Choosing moments to bound the energy of a seven-site cluster with 11 bonds in the Hubbard model

The seven sites have one orbital each, and the 11 bonds are 1–2–…–7, 1–6, 2–4, 2–7, 3–6 and 4–7. The Hamiltonian is H = −Σ tᵢⱼhᵢⱼ + U Σ nᵢ↑nᵢ↓, where hᵢⱼ = Σσ (c†ᵢσ cⱼσ + h.c.) hops along a bond. The hopping tᵢⱼ is 0.5 on 1–2 and 4–5, and 1 on the other bonds, with U = 12.

E₀ is the lowest energy of this finite lattice model with seven electrons. Which of 11 families of constraints raise a lower bound on it most cheaply?

Bounds are rounded outwards (lower ones down, upper ones up), and in the table of candidates, shares between 1.5% and 2% are rounded down. Unless stated otherwise, gaps and percentages come from the printed numbers.

The one-electron levels are −3.096, −1.022, −0.207, 0, 0.555, 1.207 and 2.562, so seven free electrons leave an open shell, with one in the orbital at 0, at a total of −8.65. With the interaction, the best determinant found gives E₀ ≤ −1.38131, and a Lanczos vector of spin 1/2 over 1225 determinants gives E₀ ≤ −1.71821. Their difference, 0.33690, serves as the correlation energy.

A ground state chosen with total Sᶻ = ½ makes the matrix ⟨A†B⟩ positive semidefinite for A, B in any list of operators, and has ⟨A†(Σnᵢ − 7)⟩ = ⟨A†(Sᶻ − ½)⟩ = 0, so the least ⟨H⟩ under these conditions is a lower bound. The first list has 1, cᵢσ, nᵢ, nᵢ↑nᵢ↓, cᵢ↑cᵢ↓, the spins Sᵢ and their adjoints. Averaging over the four permutations of the sites that preserve H leaves 133 unknown moments, and the bound is −8.43102. No state has the optimal moments found. They make site 6 empty, single and double with probabilities p₀ = 0.000, p₁ = 1.000 and p₂ = 0.000, for which Cauchy–Schwarz limits √(⟨h₁₆⟩² + ⟨h₃₆⟩² + ⟨h₅₆⟩² + ⟨h₆₇⟩²) to √(8p₁)(√p₀ + √p₂) = 0.00, yet they have √(1.316² + 0.478² + 1.316² + 0.478²) = 1.98.

At site 3 the equations of motion are
  [c₃↑, H] = −c₂↑ − c₄↑ − c₆↑ + 12n₃↓c₃↑,
  [n₃↓c₃↑, H] = 12n₃↓c₃↑ − (n₃↓c₂↑ − S⁻₃c₂↓ + c†₂↓c₃↑c₃↓) − (n₃↓c₄↑ − S⁻₃c₄↓ + c†₄↓c₃↑c₃↓) − (n₃↓c₆↑ − S⁻₃c₆↓ + c†₆↓c₃↑c₃↓).
They suggest some of these 11 candidates, each taken together with adjoints, spin-rotated images and i ↔ j:
- Hubbard operators: nᵢ↓cᵢ↑ on the 7 sites
- hops: Σσ c†ᵢσ cⱼσ on the 11 bonds
- spin-flip hops: c†ᵢ↑cⱼ↓ on the 11 bonds
- spin-dressed electrons: Sᶻᵢcⱼ↑ + S⁻ᵢcⱼ↓ on the 11 bonds
- pair-dressed holes: c†ⱼ↓cᵢ↑cᵢ↓ on the 11 bonds
- exchange operators: Sᵢ·Sⱼ on the 11 bonds
- spin-dressed Hubbard operators: Sᶻᵢ(nⱼ↓ − ½)cⱼ↑ + S⁻ᵢ(nⱼ↑ − ½)cⱼ↓ on the 11 bonds
- distant spin dressings: Sᶻᵢcₖ↑ + S⁻ᵢcₖ↓ on the 10 pairs i, k two bonds apart
- distant pair dressings: c†ₖ↓cᵢ↑cᵢ↓ on the 10 pairs i, k two bonds apart
- two-site density matrices: ρ ⪰ 0 on the 11 bonds
- three-site density matrices: ρ ⪰ 0 on the 22 connected triples

Each round tries every candidate left. The table gives the share of the remaining gap that it closes, and in brackets the moments that it adds. Of those that close at least 2% and a third of the round's largest share, the best per added moment is kept. A row ends when its family is kept. We stop after six rounds. Figures for sets whose bounds aren't printed use unrounded values.

candidate | round 1 | round 2 | round 3 | round 4 | round 5 | round 6
Hubbard operators | 87% (54) | 73% (26)
hops | 65% (114) | 32% (96) | 1% (96) | 0.3% (77) | 1.7% (56) | 1% (56)
spin-flip hops | 0.4% (207) | 16% (189) | 0.1% (189) | 6% (156) | 0% (132) | 0% (132)
spin-dressed electrons | <0.1% (251) | 27% (223) | 77% (292)
pair-dressed holes | 53% (206) | 13% (188) | 6% (260) | 5% (419) | 6% (514) | 5% (679)
exchange operators | 0% (75) | 2% (75) | 1% (75) | 1.7% (71) | 1% (37) | 1% (14)
spin-dressed Hubbard operators | 0.2% (288) | 12% (260) | 61% (292) | 51% (402) | 60% (534)
distant spin dressings | <0.1% (214) | 25% (214) | 18% (248) | 78% (422)
distant pair dressings | 15% (179) | 11% (179) | 1.6% (229) | 1% (401) | 3% (471) | 4% (618)
two-site density matrices | 55% (28)
three-site density matrices | 86% (1263) | 69% (1235) | 49% (1209) | 59% (1017) | 16% (926) | 20% (760)

round | added | moments | largest block | seconds for the kept set | E₀ ≥ | gap/correlation energy
1 | two-site density matrices | 161 | 11 | 0.09 | −4.72096 | 891%
2 | Hubbard operators | 187 | 11 | 0.1 | −2.53828 | 243%
3 | spin-dressed electrons | 479 | 17 | 0.2 | −1.91052 | 57%
4 | distant spin dressings | 901 | 25 | 0.8 | −1.76036 | 13%
5 | spin-dressed Hubbard operators | 1435 | 34 | 2.8 | −1.73521 | 5.0%
6 | three-site density matrices | 2195 | 34 | 9.5 | −1.73175 | 4.0%

The spin-dressed electrons work together with the two-site density matrices: they raise the bound by under 0.001 in round 1, but by 0.820 in round 2. Once the Hubbard operators are in, the gain from three-site density matrices falls from 2.080 to 0.399. Leaving one family out of the final set multiplies its gap by 1.00 (two-site density matrices), 29 (Hubbard operators), 5.8 (spin-dressed electrons), 2.7 (distant spin dressings), 2.6 (spin-dressed Hubbard operators) and 1.26 (three-site density matrices).

Here are some uncertified moments of the optima found, beside the symmetry-averaged trial state's. Some spin correlations are left out.

moment | round 1 | round 2 | round 6 | trial state
⟨n₂⟩ | 1.000 | 0.999 | 1.004 | 1.005
⟨n₃⟩ | 1.000 | 1.002 | 0.996 | 0.995
⟨n₆⟩ | 1.000 | 0.999 | 1.000 | 1.000
⟨n₁↑n₁↓⟩ | 0.024 | 0.012 | 0.010 | 0.010
⟨n₂↑n₂↓⟩ | 0.033 | 0.028 | 0.020 | 0.020
⟨n₃↑n₃↓⟩ | 0.028 | 0.025 | 0.020 | 0.019
⟨n₆↑n₆↓⟩ | 0.033 | 0.036 | 0.028 | 0.027
⟨h₁₂⟩ | 0.751 | 0.265 | 0.156 | 0.150
⟨h₁₆⟩ | 0.664 | 0.493 | 0.420 | 0.419
⟨h₂₃⟩ | 0.765 | 0.443 | 0.405 | 0.408
⟨h₂₄⟩ | 0.256 | 0.505 | 0.041 | 0.013
⟨h₃₆⟩ | 0.883 | 0.503 | 0.309 | 0.302
⟨S₁·S₂⟩ | – | – | −0.268 | −0.267
⟨S₁·S₆⟩ | – | – | −0.406 | −0.408
⟨S₂·S₃⟩ | – | – | −0.419 | −0.427
⟨S₂·S₄⟩ | – | – | 0.188 | 0.229
⟨S₃·S₆⟩ | – | – | −0.261 | −0.256

With the multipliers checked in interval arithmetic, the families kept give −1.73175 ≤ E₀ ≤ −1.71821. For other values of U, here is the bracket with the first list and Hubbard operators, and the share of it that one more family closes.

U | −8 | −2 | 1 | 2 | 4 | 8 | 16
E₀ ≤ | −28.140 | −12.547 | −7.084 | −5.775 | −3.962 | −2.416 | −1.323
E₀ ≥ | −29.684 | −13.126 | −7.282 | −6.329 | −5.013 | −3.478 | −2.061
hops | 0% | 0% | 0% | 0% | 0% | 0% | 0%
spin-flip hops | 0.1% | 0% | 0% | 0% | 0% | 0% | 0%
spin-dressed electrons | 11% | 12% | 63% | 57% | 60% | 73% | 80%
pair-dressed holes | 21% | 21% | 16% | 8% | 5% | 5% | 4%
exchange operators | 0% | 0% | 0% | 0% | 0% | 0% | 0%
spin-dressed Hubbard operators | 4% | 5% | 11% | 10% | 14% | 32% | 68%
distant spin dressings | 10% | 20% | 56% | 39% | 27% | 23% | 14%
distant pair dressings | 16% | 24% | 21% | 8% | 3% | 1% | 0.2%
two-site density matrices | 14% | 3% | <0.1% | 0.2% | 2% | 6% | 8%
three-site density matrices | 47% | 43% | 48% | 41% | 38% | 48% | 55%